Four particles on a line with contact forces, of masses 2, 2, 1 and ∞

In the 1D continuum (ħ = 1), four particles with masses 2, 2, 1 and ∞ have
H = p₁²/4 + p₂²/4 + p₃²/2 − δ(x₁₂) − δ(x₁₃) − 2δ(x₁₄) − 2δ(x₂₃) − δ(x₂₄) − 4δ(x₃₄).
E is the bottom of the spectrum, with particle 4 fixed, with no exchange symmetry imposed. Here xᵢⱼ = xᵢ − xⱼ.

Final and intermediate bounds are rounded outwards (lower ones down, upper ones up). Percentage gaps come from the printed bounds.

1. Pairs. If the momentum k is conjugate to a separation x, the lowest level of ak² − gδ(x) is −g²/(4a). A sum of such terms is at least the sum of their minima, and repulsions can be dropped. If each particle splits its kinetic energy equally among its pairs, they get a = 1/6, 1/4, 1/12, 1/4, 1/12, 1/6, and E ≥ −(1/(1/6) + 1/(1/4) + 4/(1/12) + 4/(1/4) + 1/(1/12) + 16/(1/6))/4 = −45.5.

2. Local energy. The kinks of ψ = exp(−(1/3)(3|x₁₂| + 2|x₁₃| + 12|x₁₄| + 4|x₂₃| + 6|x₂₄| + 12|x₃₄|)) cancel every δ. With the particles in a given order, ψ decays along each gap at a rate that sums the coefficients across it. Let Q = Σ (change of rate at a particle)²/(its mass). With rates in units of 1/3, Hψ/ψ = −(1/18)Q. Up to symmetry the orders are
1234: rates 17, 24, 30; Q = 17²/2 + 7²/2 + 6² = 205
1243: rates 17, 24, 18; Q = 17²/2 + 7²/2 + 18² = 493
1324: rates 17, 31, 30; Q = 17²/2 + 14² + 1²/2 = 341
1342: rates 17, 31, 13; Q = 17²/2 + 14² + 13²/2 = 425
1423: rates 17, 23, 18; Q = 17²/2 + 5²/2 + 18² = 481
1432: rates 17, 23, 13; Q = 17²/2 + 10² + 13²/2 = 329
2134: rates 13, 24, 30; Q = 13²/2 + 11²/2 + 6² = 181
2143: rates 13, 24, 18; Q = 13²/2 + 11²/2 + 18² = 469
2314: rates 13, 23, 30; Q = 13²/2 + 10² + 7²/2 = 209
2413: rates 13, 31, 18; Q = 13²/2 + 13²/2 + 18² = 493
3124: rates 18, 31, 30; Q = 18² + 13²/2 + 1²/2 = 409
3214: rates 18, 23, 30; Q = 18² + 5²/2 + 7²/2 = 361
By Barta's inequality a worst order, 1243, gives E ≥ −(1/18)·493 = −493/18 ≥ −27.39.

3. The same ψ as a trial state. An order's weight is its relative multiplicity (1 unless marked) over the product of its rates:
Σ weights = 1/12240 + 1/7344 + 1/15810 + 1/6851 + 1/7038 + 1/5083 + 1/9360 + 1/5616 + 1/8970 + 1/7254 + 1/16740 + 1/12420 ≤ 0.0014404,
Σ weights·Q = 205/12240 + 493/7344 + 341/15810 + 425/6851 + 481/7038 + 329/5083 + 181/9360 + 469/5616 + 209/8970 + 493/7254 + 409/16740 + 361/12420 ≥ 0.54816,
so E ≤ −(1/18)·0.54816/0.0014404 ≤ −21.14.

Result: −27.39 ≤ E ≤ −21.14. Relative to the trial state's total binding, 21.14, the gaps are 115% (equal shares) and 29.6% (local energy). Orders equivalent to 1243 hold 9.5% of ψ², and those equivalent to 1432, with the largest weight, hold 13.7%.

The same argument bounds each pair of fragments. Their largest Q add up to one of these values, each shown for one split:
234 and 1: 10²/2 + 16² = 306
134 and 2: 14²/2 + 14² = 294
124 and 3: 15²/2 + 9²/2 = 153
123 and 4: 7²/2 + 1²/2 + 6² = 61
24 and 13: 6²/2 + 2²/2 + 2² = 24
23 and 14: 4²/2 + 4² + 12²/2 = 96
So the break-up threshold is at least −(1/18)·306 = −17, and the cluster is bound by at least 4.14.

Second case. Four particles with masses 2, 2, 1 and ∞ have
H = p₁²/4 + p₂²/4 + p₃²/2 − 2δ(x₁₂) − 6δ(x₁₃) − 3δ(x₁₄) − 4δ(x₂₃) + δ(x₂₄) − 3δ(x₃₄).

1. Pairs. If each particle splits its kinetic energy equally among its attractive pairs, they get a = 5/24, 1/4, 1/12, 7/24, 1/6, and E ≥ −(4/(5/24) + 36/(1/4) + 9/(1/12) + 16/(7/24) + 9/(1/6))/4 = −6651/70 ≥ −95.02.

2. Local energy. The kinks of ψ = exp(−(1/3)(6|x₁₂| + 12|x₁₃| + 18|x₁₄| + 8|x₂₃| − 6|x₂₄| + 9|x₃₄|)) cancel every δ. With rates in units of 1/3, Hψ/ψ = −(1/18)Q. Up to symmetry the orders are
1234: rates 36, 32, 21; Q = 36²/2 + 4²/2 + 11² = 777
1243: rates 36, 32, 29; Q = 36²/2 + 4²/2 + 29² = 1497
1324: rates 36, 41, 21; Q = 36²/2 + 5² + 20²/2 = 873
1342: rates 36, 41, 8; Q = 36²/2 + 5² + 8²/2 = 705
1423: rates 36, 21, 29; Q = 36²/2 + 8²/2 + 29² = 1521
1432: rates 36, 21, 8; Q = 36²/2 + 13² + 8²/2 = 849
2134: rates 8, 32, 21; Q = 8²/2 + 24²/2 + 11² = 441
2143: rates 8, 32, 29; Q = 8²/2 + 24²/2 + 29² = 1161
2314: rates 8, 21, 21; Q = 8²/2 + 13² = 201
2413: rates 8, 41, 29; Q = 8²/2 + 12²/2 + 29² = 945
3124: rates 29, 41, 21; Q = 29² + 12²/2 + 20²/2 = 1113
3214: rates 29, 21, 21; Q = 29² + 8²/2 = 873
By Barta's inequality the worst order, 1423, gives E ≥ −(1/18)·1521 = −84.5.

3. The same ψ as a trial state.
Σ weights = 1/24192 + 1/33408 + 1/30996 + 1/11808 + 1/21924 + 1/6048 + 1/5376 + 1/7424 + 1/3528 + 1/9512 + 1/24969 + 1/12789 ≤ 0.0012268,
Σ weights·Q = 777/24192 + 1497/33408 + 873/30996 + 705/11808 + 1521/21924 + 849/6048 + 441/5376 + 1161/7424 + 201/3528 + 945/9512 + 1113/24969 + 873/12789 ≥ 0.88212,
so E ≤ −(1/18)·0.88212/0.0012268 ≤ −39.94.

Result: −84.5 ≤ E ≤ −39.94. Relative to the trial state's total binding, 39.94, the gaps are 138% (equal shares) and 112% (local energy). Orders equivalent to 1423 hold 3.7% of ψ², and those equivalent to 2314, with the largest weight, hold 23.1%.

The same argument bounds each pair of fragments. Their largest Q (0 for one without attraction) add up to one of these values, each shown for one split:
234 and 1: 17² + 14²/2 = 387
134 and 2: 30²/2 + 21² = 891
124 and 3: 24²/2 + 12²/2 = 360
123 and 4: 18²/2 + 2²/2 + 20² = 564
34 and 12: 9² + 6²/2 + 6²/2 = 117
24 and 13: 12²/2 + 12² = 216
23 and 14: 8²/2 + 8² + 18²/2 = 258
So the break-up threshold is at least −(1/18)·891 = −49.5, which is too low for −39.94 to prove binding.

Third case. Four particles with masses 1, 2, 2 and ∞ have
H = p₁²/2 + p₂²/4 + p₃²/4 − δ(x₁₂) − 3δ(x₁₃) − 6δ(x₁₄) − 4δ(x₂₃) − 4δ(x₂₄) − δ(x₃₄).

1. Pairs. If each particle splits its kinetic energy equally among its pairs, they get a = 1/4, 1/4, 1/6, 1/6, 1/12, 1/12, and E ≥ −(1/(1/4) + 9/(1/4) + 36/(1/6) + 16/(1/6) + 16/(1/12) + 1/(1/12))/4 = −139.

2. Local energy. The kinks of ψ = exp(−(2/3)(|x₁₂| + 3|x₁₃| + 9|x₁₄| + 6|x₂₃| + 12|x₂₄| + 3|x₃₄|)) cancel every δ. With rates in units of 2/3, Hψ/ψ = −(2/9)Q. Up to symmetry the orders are
1234: rates 13, 30, 24; Q = 13² + 17²/2 + 6²/2 = 663/2
1243: rates 13, 30, 12; Q = 13² + 17²/2 + 12²/2 = 771/2
1324: rates 13, 19, 24; Q = 13² + 6²/2 + 5²/2 = 399/2
1342: rates 13, 19, 19; Q = 13² + 6²/2 + 19²/2 = 735/2
1423: rates 13, 19, 12; Q = 13² + 7²/2 + 12²/2 = 531/2
1432: rates 13, 19, 19; Q = 13² + 19²/2 = 699/2
2134: rates 19, 30, 24; Q = 19²/2 + 11² + 6²/2 = 639/2
2143: rates 19, 30, 12; Q = 19²/2 + 11² + 12²/2 = 747/2
2314: rates 19, 19, 24; Q = 19²/2 + 5² = 411/2
2413: rates 19, 19, 12; Q = 19²/2 + 7² + 12²/2 = 603/2
3124: rates 12, 19, 24; Q = 12²/2 + 7² + 5²/2 = 267/2
3214: rates 12, 19, 24; Q = 12²/2 + 7²/2 + 5² = 243/2
By Barta's inequality the worst order, 1243, gives E ≥ −(2/9)·(771/2) = −257/3 ≥ −85.67.

3. The same ψ as a trial state.
Σ weights = 1/9360 + 1/4680 + 1/5928 + 1/4693 + 1/2964 + 1/4693 + 1/13680 + 1/6840 + 1/8664 + 1/4332 + 1/5472 + 1/5472 ≤ 0.0021839,
Σ weights·Q = (663/2)/9360 + (771/2)/4680 + (399/2)/5928 + (735/2)/4693 + (531/2)/2964 + (699/2)/4693 + (639/2)/13680 + (747/2)/6840 + (411/2)/8664 + (603/2)/4332 + (267/2)/5472 + (243/2)/5472 ≥ 0.61167,
so E ≤ −(2/9)·0.61167/0.0021839 ≤ −62.24.

Result: −85.67 ≤ E ≤ −62.24. Relative to the trial state's total binding, 62.24, the gaps are 123% (equal shares) and 37.6% (local energy). Orders equivalent to 1243 hold 9.8% of ψ², and those equivalent to 1423, with the largest weight, hold 15.4%.

The same argument bounds each pair of fragments. Their largest Q add up to one of these values, each shown for one split:
234 and 1: 18²/2 + 9²/2 = 405/2
134 and 2: 12² + 6²/2 = 162
124 and 3: 10² + 13²/2 = 369/2
123 and 4: 4² + 5²/2 + 9²/2 = 69
34 and 12: 3²/2 + 1² + 1²/2 = 6
24 and 13: 12²/2 + 3² + 3²/2 = 171/2
23 and 14: 6²/2 + 6²/2 + 9² = 117
So the break-up threshold is at least −(2/9)·(405/2) = −45, and the cluster is bound by at least 17.24.